How many s, p, d, f and g electrons does Ra¹⁸⁺ have?

The radium ion Ra¹⁸⁺ has 70 electrons and a fixed nucleus, with H = Σᵢ(−½∇ᵢ² − 88/rᵢ) + W (continuum, nonrelativistic, atomic units), where W sums 1/rᵢⱼ over 2415 pairs. Let n count the electrons with orbital angular momentum l. Bound ⟨n⟩ in an exact ground state, of energy E.

Bounds are rounded outwards (lower ones down, upper ones up). The gap and percentages come from the printed numbers.

The Hartree–Fock determinant [Xe] 4f¹⁴ 5d² ³F gives E ≤ −22985. So for any number t, a lower bound L on H + tn gives, in the ground state, t⟨n⟩ ≥ L − E ≥ L + 22985. Smearing the 70 electrons to Gaussians of width s lowers their repulsion, and their difference from a screening charge (charges q shaped like exp(−r²/a²)) has a positive Coulomb energy. Dropping that square gives Onsager's inequality W ≥ Σᵢu(rᵢ) − D, with u(r) = maxₛ[Σq erf(r/√(a² + s²))/r − 1/(√(2π)s)] and D = ΣΣqq′/√(π(a² + a′²)). That leaves independent electrons, whose lowest levels we add up. At t = 0, (q, a) = (3.4, 0.023), (13.1, 0.081), (30.7, 0.24), (22.5, 0.55) gives D ≤ 7910.47 (the unrounded sum of self-energies near 201, 845, 1567, 367 and cross terms near 597, 489, 157, 1792, 598, 1299). At a few radii, with one term for each Gaussian and the smeared electron's self-energy last, adding the terms as rounded:

r | best s | u(r) | screened charge 88 − ru
0.01 | 0.012 | 141 + 180 + 144 + 46 − 33 = 478 | 83.2
0.03 | 0.017 | 98 + 171 + 143 + 46 − 23 = 435 | 75.0
0.1 | 0.036 | 34.0 + 116.5 + 135.1 + 45.6 − 11.1 = 320.1 | 56.0
0.3 | 0.085 | 11.3 + 43.7 + 92.5 + 41.6 − 4.7 = 184.4 | 32.7
1 | 0.34 | 3.40 + 13.10 + 30.68 + 21.85 − 1.17 = 67.86 | 20.1

Lower bounds on the filled levels of −½∇² − 88/r + u are 1s² −3409.66, 2s² −602.57, 2p⁶ −584.35, 3s² −161.69, 3p⁶ −152.49, 3d¹⁰ −134.88, 4s² −50.77, 4p⁶ −46.49, 4d¹⁰ −38.40, 4f¹⁴ −27.21, 5s² −20.74, 5p⁶ −19.00, 5d² −15.85, so E ≥ −15450.28 − 7910.47 ≥ −23361. That gap, 376 or 1.6% of the upper bound's size, gets divided by t, so t can't be small, while a large t distorts the atom.

The term tn shifts every level of one l by t, so t > 0 bounds the count from below and t < 0 from above. Each time the screening is refitted and the levels are refilled. An l that the determinant leaves empty is only lowered. The table has the best t tried from a round series, and, if that gives information, a smaller and a larger one.

l | t | L | count
s | 70 | −22861 | ≥ 1.7
s | 150 | −22383 | ≥ 4.0
s | 300 | −21783 | ≥ 4.0
s | −20 | −23619 | ≤ 31.7
s | −50 | −24261 | ≤ 25.6
s | −100 | −26035 | ≤ 30.5
p | 70 | −22293 | ≥ 9.8
p | 150 | −21340 | ≥ 10.9
p | 300 | −20427 | ≥ 8.5
p | −20 | −23892 | ≤ 45.4
p | −50 | −24990 | ≤ 40.1
p | −100 | −27467 | ≤ 44.9
d | 50 | −22562 | ≥ 8.4
d | 100 | −22062 | ≥ 9.2
d | 200 | −21581 | ≥ 7.0
d | −20 | −23935 | ≤ 47.5
d | −50 | −25158 | ≤ 43.5
d | −100 | −27657 | ≤ 46.8
f | 3000 | −23104 | ≥ −0.1 (no information)
f | −20 | −23773 | ≤ 39.4
f | −50 | −24662 | ≤ 33.6
f | −100 | −26741 | ≤ 37.6
g | −15 | −23406 | ≤ 28.1
g | −30 | −23613 | ≤ 21.0
g | −70 | −24791 | ≤ 25.8

With the s levels raised by 150, (q, a) = (3.1, 0.022), (13, 0.079), (30.2, 0.24), (23.5, 0.59) gives D ≤ 7638.90 and, per electron, the lower bounds 1s² −3268.50, 2p⁶ −591.67, 2s² −459.51, 3p⁶ −157.79, 3d¹⁰ −140.46, 4p⁶ −49.36, 4d¹⁰ −41.32, 4f¹⁴ −30.29, 5p⁶ −19.92, 3s² −16.82, 5d⁶ −16.68, so H + tn ≥ −14744.04 − 7638.90 ≥ −22383. Compared with t = 0, the filling has 4 more in 5d, with 2 fewer in 4s and 2 fewer in 5s. Hence the s count is ≥ (−22383 + 22985)/150 ≥ 4.0.

With the p levels lowered by 50, (q, a) = (4.1, 0.025), (17.4, 0.095), (27.5, 0.3), (19.9, 1.3) gives D ≤ 6458.11 and, per electron, the lower bounds 1s² −3435.62, 2p⁶ −661.86, 2s² −630.45, 3p⁶ −230.51, 3s² −189.66, 3d¹⁰ −163.15, 4p⁶ −117.96, 5p⁶ −81.18, 4s² −72.17, 6p⁶ −66.28, 4d¹⁰ −60.22, 7p⁶ −59.53, 8p⁶ −56.27, so H + tn ≥ −18531.04 − 6458.11 ≥ −24990. Compared with t = 0, the filling has 6 more in 6p, 6 more in 7p and 6 more in 8p, with 14 fewer in 4f, 2 fewer in 5s and 2 fewer in 5d. Hence the p count is ≤ (−24990 + 22985)/(−50) ≤ 40.1.

With the f levels lowered by 50, (q, a) = (3.4, 0.023), (11.9, 0.08), (28.8, 0.22), (24.8, 0.77) gives D ≤ 6989.45 and, per electron, the lower bounds 1s² −3430.50, 2s² −621.77, 2p⁶ −603.94, 3s² −178.30, 3p⁶ −169.29, 3d¹⁰ −152.11, 4f¹⁴ −90.59, 5f¹⁴ −67.27, 4s² −63.56, 6f¹² −59.47, so H + tn ≥ −17672.42 − 6989.45 ≥ −24662. Compared with t = 0, the filling has 14 more in 5f and 12 more in 6f, with 6 fewer in 4p, 10 fewer in 4d, 2 fewer in 5s, 6 fewer in 5p and 2 fewer in 5d. Hence the f count is ≤ (−24662 + 22985)/(−50) ≤ 33.6.

Taking the best rows, and that each count lies between 0 and 70:

l | determinant | certified
s | 2 + 2 + 2 + 2 + 2 | 4.0 to 25.6
p | 6 + 6 + 6 + 6 | 10.9 to 40.1
d | 10 + 10 + 2 | 9.2 to 43.5
f | 14 | 0.0 to 33.6
g | 0 | 0.0 to 21.0

The lower bounds account for 24.1 of the 70 electrons, or 34%. The table shows a positive mean count for s, p and d, and leaves that open for f and g.